Planar squeezing of a spin 40: bounds from sums of squares

How closely can a spin have both S_x = 40 and S_y = 0? The mean of (S_x − 40)² + 4 S_y² is that of H + 1600. On the 81 states of S = 40, with [S_x, S_y] = iS_z,
H = S_x² + 4 S_y² − 80 S_x.
Bound the lowest eigenvalue E.

Bounds are rounded outwards (lower ones down, upper ones up). Gaps and percentages come from the printed numbers, unless stated otherwise.

A coherent state along the unit vector n has ⟨S_x²⟩ = 1580 n_x² + 20, so ⟨H⟩ = 1580 n_x² + 6320 n_y² − 3200 n_x + 100. At n = (1, 0, 0), E ≤ −1520.0. At the unrounded minimum the curvatures of ⟨H⟩/S are 1.000 and 317.0, so harmonic fluctuations would lower its −1520.00 by (√317.0 − √1.000)²/4, to −1590.60 (uncertified). With m the projection on the unrounded best n, the states m = 39 and 38 lie 159 and 316 above m = 40, and |⟨40|H|38⟩| ≈ 112. Mixing m ≥ 38 gives E ≤ −1555.91, m ≥ 36 gives E ≤ −1569.00, m ≥ 32 gives E ≤ −1578.62 and m ≥ 24 gives E ≤ −1581.87.

Berezin–Lieb. H is an integral over coherent-state projectors, which resolve the identity, of a function found by S_x → 41 n_x and S_x² → 41·41.5 n_x² − 20.5. So E is at least that function's minimum on the sphere. The function is 1701.5 n_x² + 6806 n_y² − 3280 n_x − 102.5. Completing squares, E ≥ −102.5 − 1640²/1701.5 ≥ −1683.3.

Real squares. No multiple of the Casimir S_x² + S_y² + S_z² = 1640 is needed. Completing each square, E ≥ 0 − 40² ≥ −1600.0. Equality would need the sharp values S_x = 40 and S_y = 0, against ΔS_y ΔS_z ≥ |⟨S_x⟩|/2 = 20.

Complex squares are positive too, and bring in the commutators:
A = 1.04 S_x − 39.8, A†A = 1.0816 S_x² − 82.784 S_x + 1584.04,
B = 0.04 S_z − 0.4 iS_y, B†B = 0.16 S_y² + 0.0016 S_z² − 0.016 S_x.
With 0.04 times the Casimir,
H + 65.6 = 1.04 S_x² + 4.04 S_y² + 0.04 S_z² − 80 S_x = A†A/1.04 + B†B/0.04 + r S_y² − 39.8²/1.04,
where r = 4.04 − 0.4²/0.04 ≈ 0.040 > 0. So E ≥ −65.6 − 39.8²/1.04 ≥ −1588.72.

Diagonalization gives E ≤ −1581.9838, which is about 62.0 below the best coherent state's −1520.00. Gaps are shares of that 62.0. The ground state's unrounded moments give ⟨A†A/1.04⟩ ≈ 4.8, ⟨B†B/0.04⟩ ≈ 1.9 and ⟨r S_y²⟩ ≈ 0.12. The harmonic estimate is too low by 14%. The best sums of squares of polynomials of degree d in the spin give these bounds, beside the (uncertified) moments of their dual solutions. Each row has its own certificate, which isn't printed, so d = 1 can beat the rounded squares above.
d | operators | E ≥ | gap | ⟨S_x²⟩ | ⟨S_y²⟩ | ⟨S_z²⟩ | ⟨S_x⟩ | time
1 | 4 | −1588.6071 | 11% | 1454.12 | 1.98 | 183.90 | 38.13 | 20 ms
2 | 9 | −1582.0131 | 0.047% | 1510.47 | 3.08 | 126.45 | 38.81 | 60 ms
3 | 16 | −1581.9840 | 0.00032% | 1511.07 | 3.09 | 125.84 | 38.82 | 0.2 s
exact | – | −1581.9839 | – | 1511.08 | 3.09 | 125.83 | 38.82 | –

For other spins, with the linear terms multiplied by S/40, the energy, that scale and each method's gap are below. The row S = 40 uses the figures above, and the others unrounded ones.
S | E ≤ | scale | Berezin–Lieb | real squares | d = 1 | d = 2
10 | −93.2 | 13.2 | 226% | 51% | 22% | 0.046%
20 | −388.9 | 28.9 | 188% | 38% | 15% | 0.048%
40 | −1581.9 | 62.0 | 163% | 29% | 11% | 0.047%
80 | −6370.8 | 131 | 147% | 22% | 7.8% | 0.044%